Raising a lower bound with batches of operators: 4 electrons in 4 orbitals of glycolonitrile with its C3–N bond stretched to 2.95 Å

Glycolonitrile (C₂H₃NO, SMILES OCC#N, with its heavy atoms numbered from the left), with its C3–N bond stretched from 1.14 to 2.95 Å. We keep 4 electrons in 4 localized RHF/6-31G orbitals, and freeze the other 26. Filled in the mean field: 1 = sp(C3), 2 = π(C3–N). Empty: 3 = π*(C3–N), 4 = p(N).

Let a_p and b_p remove an up and a down electron from orbital p, and E_pq = a_p†a_q + b_p†b_q. Then H = Σ h_pq E_pq + ½ Σ (pq|rs) (E_pq E_rs − δ_qr E_ps) is defined by these rounded integrals, with h_pq = h_qp and (pq|rs) = (qp|rs) = (rs|pq). Any others are set to zero. That can drop small repulsion integrals, apart from their mean field, which we add to h. With that and the rounding, this H is only a model of the active space. Energies are in millihartree.
h11 = −1864, h22 = −1258, h33 = −1367, h44 = −1120, h12 = 6, h13 = 6, h14 = 30, h23 = −218, h24 = 5, h34 = 3
(11|11) = 647, (11|22) = 326, (11|33) = 424, (11|44) = 217, (22|22) = 385, (22|33) = 381, (22|44) = 431, (33|33) = 425, (33|44) = 365, (44|44) = 729
(12|12) = 34, (13|13) = 59, (14|14) = 5, (23|23) = 202, (24|24) = 20, (34|34) = 15
(11|12) = 3, (11|14) = −35, (11|23) = 162, (11|24) = −2, (22|13) = −3, (22|14) = 3, (22|23) = −62, (33|13) = −3, (33|14) = −10, (33|23) = 26, (44|13) = −3, (44|14) = 28, (44|23) = −211
(12|13) = 45, (12|34) = −5, (13|24) = −3, (13|34) = −4, (14|23) = −25, (24|34) = −16

E₀ is the lowest energy of this finite-basis H for 4 electrons with total spin 0. ⟨H⟩ is linear in the moments γ_pq = ⟨E_pq⟩ and Γ(pq|rs) = ⟨E_pq E_rs⟩ − δ_qr γ_ps, the spin-free one- and two-electron reduced density matrices (RDMs). As H is real, we can take the state to be real, with γ_pq = γ_qp and Γ(pq|rs) = Γ(rs|pq) = Γ(qp|sr). Minimizing ⟨H⟩ over all values of the moments that meet a chosen set of necessary conditions is a semidefinite program, and gives a lower bound (the variational 2-RDM method, or bootstrap).

Our operators are the excitations E_pq, the triplet excitations M_pq = √6 b_p†a_q, the singlet pairs S_pq = b_q a_p + b_p a_q, the triplet pairs T_pq = √6 a_q a_p, the hole pairs S† and T†, and c_p = √2 a_p and c†. The square roots only clear fractions. Averaging a state over all directions of its spin leaves γ and Γ unchanged, so we always do so, for trial states too. Then γ and Γ determine the averages of our operators' products.

The N-representability conditions that we impose are:
- Sum rules, two for the number of electrons and one for the total spin: Σ γ_pp = 4, Σ_r Γ(pq|rr) = 3γ_pq and Σ_r Γ(pr|rq) = 0.
- Box bounds: 0 ≤ γ_pp ≤ 2, 0 ≤ Γ(pp|qq) ≤ 4, and any other γ is within ±1 and Γ within ±2.
- ⟨A†A⟩ ≥ 0 for each single operator A above.
- The square O†O has ⟨O†O⟩ ≥ 0 for every real combination O of the operators in a chosen basis, so that their moment matrix ⟨A†B⟩ is positive semidefinite. It has a block for each type of operator, and the constant 1 counts as type E. Complete blocks give the P (S, T), Q (S†, T†) and G (E, M) conditions.

This H is small enough to diagonalize, so we do that first. To make a trial state, we take the main kets of the exact lowest state, and optimize and round their amplitudes. This trial state, which we don't normalize, gives an upper bound. In its kets, pq creates the singlet pair a_p†b_q† + a_q†b_p†, and pp creates a_p†b_p†.
ψ = 50|11 34⟩ + 49|11 24⟩ + 5|11 22⟩ − 4|11 33⟩ + 2|14 22⟩ − |12 34⟩
Its energy is U ≈ −4131.913. The orbitals hold 2.00, 0.49, 0.51 and 1.00 electrons. By the gap we mean U minus the lower bound, and by a gain or loss a rise or fall of the lower bound. We also solve with complete blocks beforehand, and use that bound and E₀ to judge our progress and decide when to stop.

We start from the 25 operators that come nearest to annihilating ψ, and add 7 by a quick search that, after each solve, takes the candidate with the highest estimated gain per operator. That gives this basis:
Block E: E11, E12, E13, E14, E23, E32, E44
Block M: M11, M12, M13, M14, M21, M42, M43
Block S: all but S12, S13, S24 and S34
Block S†: S11†, S12†, S13†, S14†, S44†
Block T: T23, T24, T34
Block T†: T12†, T13†, T14†
Block c†: c1†
The bound is then −4267.8.

For a large molecule, one solve for each operator is too slow, so here we add batches of up to 3. A candidate is an operator or small group that would give its block a negative eigenvalue at the minimizer, and its square is that of the lowest eigenvector. In each round we shortlist up to 80 candidates, by cheap estimates that use ψ. Choices are made before rounding, and ties or very near ties are broken arbitrarily. Gains, losses and computed bounds follow from the rounded gaps, so a very small gain or loss shows as zero. Moments, matrix entries, weights and other diagnostics are each rounded from unrounded values, so they can disagree in the last digits, or show as zero when small. Numbers are computed in floating point unless they are called proved. Proved bounds are rounded outwards, and the windows between them come from the printed numbers. By the minimizer we mean the optimal moments, taken near their analytic centre if they aren't unique.

If a square averages to −v at the minimizer, forcing it up to zero should raise the bound by about kv²/2, where k is its stiffness. A new operator often gains more than that, since it allows other squares too. One extra solve gives the stiffness of every square: 1/k = gᵀ(∇²Φ)⁻¹g, where g is the gradient of that average with respect to the independent moments, and Φ = −μ Σ log det is the interior-point solver's barrier, summed over the blocks and scalar inequalities, at the central path's point with μ = gap/200.

Candidates can overlap, if they push the minimizer the same way. With C_ij = g_iᵀ(∇²Φ)⁻¹g_j, the overlap of two is C_ij/√(C_ii C_jj), and a batch's joint estimate is the maximum of w·v − wᵀCw/2 over weights w ≥ 0. We fill batches in several ways: by violation per operator, by estimate per operator, by whatever adds most to the joint estimate per operator, and by estimate within each of the two most promising blocks, if that gives a full batch that is new. To offset the factors √6, we divide the violations in blocks M, T and T† by 3 before comparing them. We then solve again for each batch and keep the best. The gains of single candidates and pairs are shown only for comparison, and the pairs are mostly those with the lowest and highest overlaps.

The dual solution is a certificate: it writes ⟨H⟩ as the bound plus nonnegative terms, such as weighted squares. A term's slack is its value in ψ, so the slacks add up to the gap and show where the bound, or ψ, falls short. In a tight certificate, an operator's square can therefore have a large weight only if the operator nearly annihilates ψ. A certificate's split into squares isn't unique, so squares that we quote in different places can come from different splits.

Round 1. The gap is 135.9.
Slack in each block or other part of the certificate, leaving out any that rounds to zero: box bounds 32, single operators 41, E 2, M 20, S 41.
Terms with most slack, taking at most one from each block: the square of S23 + 0.68 S33 + 0.43 S11 − 0.17 S14 + … with weight 49 has 38; the square of S24 with weight 33 has 32; the square of M12 − 0.63 M21 + 0.34 M11 + 0.28 M43 + … with weight 11 has 19.
The candidates in any of the batches:
add | lowest eigenvector of the enlarged matrix | eigenvalue −v | eigenvector's square in ψ | k | kv²/2 | gain
E42 | 0.7 E42 − 0.6 E12 + 0.2 E11 + 0.2 E44 + … | −1.8 | 0.85 | 1.8 | 2.9 | 8.3
E43 | 0.7 E43 + 0.4 E13 − 0.4 E12 + 0.2 E11 + … | −3.2 | 0.93 | 3.5 | 18 | 25.9
M31 | 0.6 M12 − 0.5 M21 − 0.4 M31 + 0.3 M11 + … | −0.60 | 1.1 | 13 | 2.3 | 4.4
S24† | 0.7 S24† − 0.5 S13† − 0.4 S12† − 0.3 S44† + … | −2.0 | 0.78 | 0.87 | 1.7 | 25.3
T12 | 0.8 T24 − 0.5 T12 − 0.2 T34 + 0.06 T23 | −1.6 | 0.40 | 7.3 | 9.3 | 8.6
T13 | 0.7 T13 + 0.5 T34 − 0.5 T24 + … | −3.9 | 0.73 | 8.5 | 65 | 24.8
T14 | 0.6 T14 + 0.6 T23 + 0.5 T24 + 0.03 T34 | −0.48 | 1.0 | 0.82 | 0.1 | 0.0
T23† | 0.6 T23† + 0.6 T14† − 0.5 T13† + 0.03 T12† | −0.48 | 1.0 | 0.82 | 0.1 | 0.0
T24† | 0.7 T24† − 0.5 T12† − 0.5 T13† + … | −3.9 | 0.73 | 8.5 | 65 | 24.8
T34† | 0.8 T13† + 0.5 T34† + 0.2 T12† − 0.06 T14† | −1.6 | 0.40 | 7.3 | 9.3 | 8.6
Some pairs of them:
one | other | overlap | gain from both
E42 | S24† | −0.39 | 26.6
T12 | T34† | 1.00 | 8.6
T14 | T23† | 1.00 | 0.0
The batches:
filled by | candidates | sum of estimates | joint estimate | gain
most violated | E43; S24†; E42 | 22.6 | 23 | 32.5
highest estimates | T13; T24†; E43 | 148 | 65 | 28.9
best joint estimate | T13; M31; S24† | 69.0 | 67 | 32.0
block T only | T13; T12; T14 | 74.4 | 63 | 31.4
block T† only | T24†; T34†; T23† | 74.4 | 63 | 31.4
We keep E42, E43 and S24†.

Round 2. The gap is 103.4.
The candidates in any of the batches:
add | eigenvector | −v | in ψ | k | kv²/2 | gain
E22 | 0.5 E22 − 0.4 E23 − 0.4 E11 − 0.4 E42 + … | −0.84 | 0.69 | 8.9 | 3.1 | 49.8
E24 | 0.7 E24 + 0.5 E23 + 0.4 E32 + 0.3 E13 + … | −0.86 | 1.2 | 3.7 | 1.4 | 2.9
E34 | 0.7 E34 + 0.4 E43 − 0.4 E12 + 0.2 E32 + … | −1.2 | 1.0 | 4.5 | 3.2 | 7.1
M24 | 0.6 M24 + 0.5 M13 − 0.4 M21 + 0.3 M43 + … | −1.3 | 1.4 | 3.9 | 3.3 | 3.1
M34 | 0.6 M34 − 0.5 M13 + 0.4 M21 − 0.3 M43 + … | −0.89 | 1.3 | 3.9 | 1.5 | 3.8
M44 | 0.8 M44 + 0.5 M43 + 0.2 M11 − 0.2 M13 + … | −1.3 | 1.9 | 0.85 | 0.7 | 2.3
S24 | 0.7 S24 + 0.4 S23 + 0.4 S44 − 0.3 S22 + … | −1.4 | 0.45 | 0.92 | 0.9 | 0.9
S34 | 0.7 S34 + 0.5 S22 + 0.4 S33 − 0.3 S44 + … | −1.2 | 0.60 | 0.45 | 0.3 | 0.8
S22† | 0.6 S22† − 0.5 S24† − 0.4 S12† + 0.2 S11† + … | −1.3 | 1.3 | 0.88 | 0.7 | 7.0
Some pairs of them:
one | other | overlap | gain from both
E22 | S22† | 0.85 | 53.4
E24 | S22† | 0.31 | 11.4
E34 | M24 | 0.68 | 9.2
S24 | S34 | −0.55 | 17.3
The batches:
filled by | candidates | sum of estimates | joint estimate | gain
most violated | S24; S22†; S34 | 1.9 | 2.5 | 20.8
highest estimates | M24; E22; E34 | 9.6 | 7.1 | 58.5
best joint estimate | M24; E22; M44 | 7.1 | 7.5 | 57.4
block E only | E22; E34; E24 | 7.7 | 6.1 | 58.4
block M only | M24; M34; M44 | 5.5 | 3.8 | 11.3
We keep E22, E34 and M24.

Round 3. The gap is 44.9.
The candidates in any of the batches:
add | eigenvector | −v | in ψ | k | kv²/2 | gain
M22 | 0.6 M22 + 0.5 M42 − 0.5 M12 + 0.4 M13 + … | −0.83 | 0.51 | 0.71 | 0.2 | 0.7
M31 | 0.8 M13 − 0.4 M31 − 0.3 M21 + 0.3 M12 + … | −0.93 | 0.85 | 23 | 10 | 20.7
M41 | 0.7 M12 − 0.5 M14 − 0.5 M13 + 0.05 M41 + … | −0.0047 | 0.0090 | 4.5 | <0.1 | 0.0
M44 | 0.7 M12 − 0.4 M13 − 0.4 M14 + 0.3 M44 + … | −0.23 | 0.28 | 10 | 0.3 | 1.0
S24 | 0.7 S22 − 0.6 S24 + 0.4 S33 + 0.2 S11 + … | −0.43 | 0.45 | 1.8 | 0.2 | 0.4
S34 | 0.7 S23 + 0.5 S34 + 0.4 S33 + 0.2 S11 + … | −0.35 | 0.42 | 0.48 | <0.1 | 0.3
S22†, S23†, S33† | 0.7 S11† + 0.5 S23† + 0.4 S33† + 0.3 S22† + … | −1.3 | 0.12 | 11 | 9.3 | 40.5
S23† | 0.7 S11† + 0.5 S23† − 0.4 S13† − 0.2 S12† + … | −0.34 | 0.26 | 37 | 2.1 | 5.9
S33† | 0.8 S11† + 0.5 S33† + 0.3 S13† − 0.1 S12† + … | −0.73 | 0.43 | 11 | 2.9 | 16.7
Some pairs of them:
one | other | overlap | gain from both
M22 | S24 | 0.86 | 1.1
M31 | M41 | −0.66 | 21.2
M41 | M44 | 0.01 | 1.1
M41 | S34 | 0.95 | 0.4
The batches:
filled by | candidates | sum of estimates | joint estimate | gain
most violated | S33†; S24; S34 | 3.1 | 2.9 | 17.4
highest estimates | M31; S33†; S23† | 15.0 | 11 | 34.4
best joint estimate | M31; M41; S23† | 12.1 | 18 | 25.0
block M only | M31; M44; M22 | 10.5 | 10 | 23.7
block S† only | S22†, S23†, S33† | 9.3 | 10 | 40.5
We keep S22†, S23† and S33†.

Round 4. The gap is 4.37.
Terms with most slack: the square of E44 − 0.94 E23 − 0.64 E32 + 0.37 E22 + … with weight 86 has 1.9; the square of S14† + 0.96 S13† + 0.65 S12† + 0.32 S11† + … with weight 12 has 0.8.
The candidates in any of the batches:
add | eigenvector | −v | in ψ | k | kv²/2 | gain
E24 | 0.6 E24 + 0.5 E23 − 0.4 E22 − 0.3 E34 + … | −0.24 | 0.36 | 7.4 | 0.21 | 0.70
S24 | 0.7 S22 − 0.5 S24 + 0.4 S33 − 0.3 S23 + … | −0.53 | 0.25 | 3.8 | 0.53 | 0.77
S34 | 0.7 S34 + 0.5 S23 − 0.4 S22 − 0.2 S44 + … | −0.45 | 0.37 | 3.9 | 0.39 | 0.61
T12, T13 | 0.8 T24 − 0.5 T34 − 0.2 T23 − 0.1 T13 + … | −0.029 | 0.0050 | 730 | 0.31 | 0.50
T14 | 0.9 T24 − 0.4 T34 − 0.2 T23 + 0.2 T14 | −0.056 | 0.069 | 530 | 0.83 | 1.05
T23† | 0.9 T13† + 0.4 T12† + 0.2 T14† − 0.2 T23† | −0.056 | 0.069 | 530 | 0.83 | 1.05
T24†, T34† | 0.8 T13† + 0.5 T12† + 0.2 T14† − 0.1 T24† + … | −0.029 | 0.0050 | 730 | 0.31 | 0.50
Some pairs of them:
one | other | overlap | gain from both
S24 | S34 | 0.37 | 0.92
S34 | T12, T13 | −0.08 | 1.10
T12, T13 | T24†, T34† | 1.00 | 0.50
T14 | T23† | 1.00 | 1.05
The batches:
filled by | candidates | sum of estimates | joint estimate | gain
most violated | S24; S34; E24 | 1.13 | 0.67 | 1.38
highest estimates | T14; T23†; S24 | 2.19 | 1.2 | 1.47
best joint estimate | T14; S24; S34 | 1.75 | 1.3 | 1.58
block T only | T14; T12, T13 | 1.14 | 1.0 | 1.17
block T† only | T23†; T24†, T34† | 1.14 | 1.0 | 1.17
We keep S24, S34 and T14. The operator S34 − S24 takes an electron from the combination of orbitals φ3 − φ2 (where φ_p is orbital p), which holds only 0.005 electrons. So its square averages to only 0.001 in ψ, against 1.0 for S34 alone. The new certificate has S34 in the square of S44 − 0.82 S23 + 0.61 S22 − 0.32 S24 + 0.3 S34 + …, with weight 9.3.

Round 5. The gap is 2.788.
The candidates in any of the batches:
add | eigenvector | −v | in ψ | k | kv²/2 | gain
M32 | 0.9 M14 − 0.4 M13 − 0.2 M43 + 0.2 M32 + … | −0.038 | 0.077 | 110 | 0.079 | 0.145
M34 | 0.6 M12 − 0.5 M13 − 0.5 M34 − 0.4 M24 + … | −0.14 | 0.001 | 15 | 0.15 | 0.162
M44 | 0.9 M14 + 0.3 M13 − 0.3 M12 − 0.2 M44 + … | −0.019 | 0.062 | 260 | 0.047 | 0.142
S12 | 0.6 S33 + 0.6 S22 + 0.3 S12 − 0.2 S34 + … | −0.051 | 0.077 | 120 | 0.16 | 0.433
S13 | 0.8 S23 + 0.5 S33 + 0.3 S22 + 0.2 S13 + … | −0.029 | 0.037 | 350 | 0.15 | 0.430
S34† | 0.7 S11† + 0.4 S12† + 0.4 S13† − 0.2 S34† + … | −0.034 | 0.064 | 5.3 | 0.003 | 0.147
Some pairs of them:
one | other | overlap | gain from both
M32 | M44 | 0.62 | 0.178
M34 | S13 | −0.30 | 0.720
M44 | S12 | 0.32 | 0.638
S12 | S34† | 0.15 | 0.764
The batches:
filled by | candidates | sum of estimates | joint estimate | gain
most violated | S12; M34; S34† | 0.313 | 0.43 | 0.906
highest estimates | S12; M34; S13 | 0.46 | 0.64 | 0.880
best joint estimate | S12; M34; S13 | 0.46 | 0.64 | 0.880
block M only | M34; M32; M44 | 0.276 | 0.26 | 0.394
We keep M34, S12 and S34†. The new certificate has M34 in the square of M13 + 0.94 M14 − 0.7 M12 + 0.05 M34 + …, with weight 7.1, and its cross terms with M34 supply −2.3 of the coefficient −8 of Γ(13|43) in ⟨H⟩.

Round 6. The gap is 1.882.
Terms with most slack: the square of E44 − 0.88 E23 − 0.63 E32 + 0.29 E22 + … with weight 134 has 0.59; the square of S11† + 0.39 S13† + 0.22 S12† + 0.18 S23† + … with weight 93 has 0.31.
The candidates in any of the batches:
add | eigenvector | −v | in ψ | k | kv²/2 | gain
1 | 0.8 E14 − 0.3 E12 + 0.3 E13 + 0.3 + … | −0.00066 | 0.0084 | 13000 | 0.003 | 0.009
E31 | 0.6 E44 − 0.5 E23 − 0.4 E32 − 0.04 E31 + … | −0.0017 | 0.0027 | 92000 | 0.13 | 0.301
M23 | 0.9 M14 + 0.3 M13 + 0.2 M24 + 0.2 M23 + … | −0.016 | 0.039 | 230 | 0.029 | 0.136
M31 | 0.7 M13 − 0.6 M12 + 0.2 M11 − 0.03 M31 + … | −0.0040 | 0.0070 | 7000 | 0.056 | 0.070
S13 | 0.8 S23 + 0.3 S33 + 0.3 S34 + 0.2 S13 + … | −0.014 | 0.014 | 400 | 0.039 | 0.152
T13 | 0.8 T24 − 0.5 T34 − 0.2 T23 − 0.1 T13 + … | −0.014 | 0.020 | 1900 | 0.19 | 0.320
Some pairs of them:
one | other | overlap | gain from both
1 | S13 | 0.27 | 0.160
1 | T13 | −0.31 | 0.357
M23 | S13 | 0.50 | 0.273
M31 | S13 | 0.12 | 0.207
The batches:
filled by | candidates | sum of estimates | joint estimate | gain
most violated | S13; M23; T13 | 0.258 | 0.23 | 0.452
highest estimates | T13; E31; M31 | 0.376 | 0.30 | 0.635
best joint estimate | T13; E31; 1 | 0.323 | 0.32 | 0.629
We keep E31, M31 and T13.

With 18 operators added, the bound is −4133.160 and the gap is 1.247. We stop here, because little is left to gain in this way.

To judge what completing one block would gain, we can add up kv²/2 over the negative eigenvectors that it would have at the last minimizer:
block | lowest eigenvalue | Σ kv²/2 | gain
E | −0.0029 | 0.012 | 0.102
M | −0.023 | 0.024 | 0.100
S | −0.0092 | 0.023 | 0.088
T | −0.0055 | 0.022 | 0.032
T† | −0.0055 | 0.022 | 0.032
Completing every block, which gives all of P, Q and G, would leave a gap of 0.933. Adding the T1 and T2 conditions as well, ⟨O†O + OO†⟩ ≥ 0 for every cubic O, would leave 0.655.

The sum-of-squares certificate for the conditions that we chose, rounded to rational numbers and verified in exact arithmetic, proves E₀ ≥ −4133.161. These are some of its main squares:
weight | operator | slack
140 | E44 − 0.86 E23 − 0.62 E32 + 0.27 E22 + … | 0.33
122 | S13† + 0.7 S12† − 0.04 S23† + … | 0.14
117 | S11† + 0.19 S23† + 0.12 S33† − 0.08 S14† + … | 0.25
35 | T24 − 0.77 T34 − 0.06 T23 + 0.05 T14 + … | 0.21
15 | E12 + 0.27 E14 − 0.24 E43 − 0.21 E13 + … | 0.12
3.5 | S12† − 0.47 S23† − 0.28 S22† + 0.28 S14† + … | 0.01
The operator E23 − E22 takes an electron from the combination of orbitals φ3 − φ2, which holds only 0.005 electrons. So its square averages to only 0.016 in ψ, against 0.51 for E23 alone.
To see why S13† and S23† go together, note that S13†|14 22⟩ = S23†|11 24⟩. These kets have amplitudes 2 and 49 in ψ, so they cancel in S13† − 0.041 S23†. Its square averages to 0.00022 in ψ, against 0.0010 for S13† alone.
Since S11† puts an electron into the nearly full sp(C3), it nearly annihilates ψ, and its square averages to about 0 there.

With the trial state, we have proved −4133.161 ≤ E₀ ≤ −4131.912, a window of 1.249. Our earlier diagonalization gave E₀ ≈ −4132.563, so the lower bound is off by 0.598 and the upper by 0.651.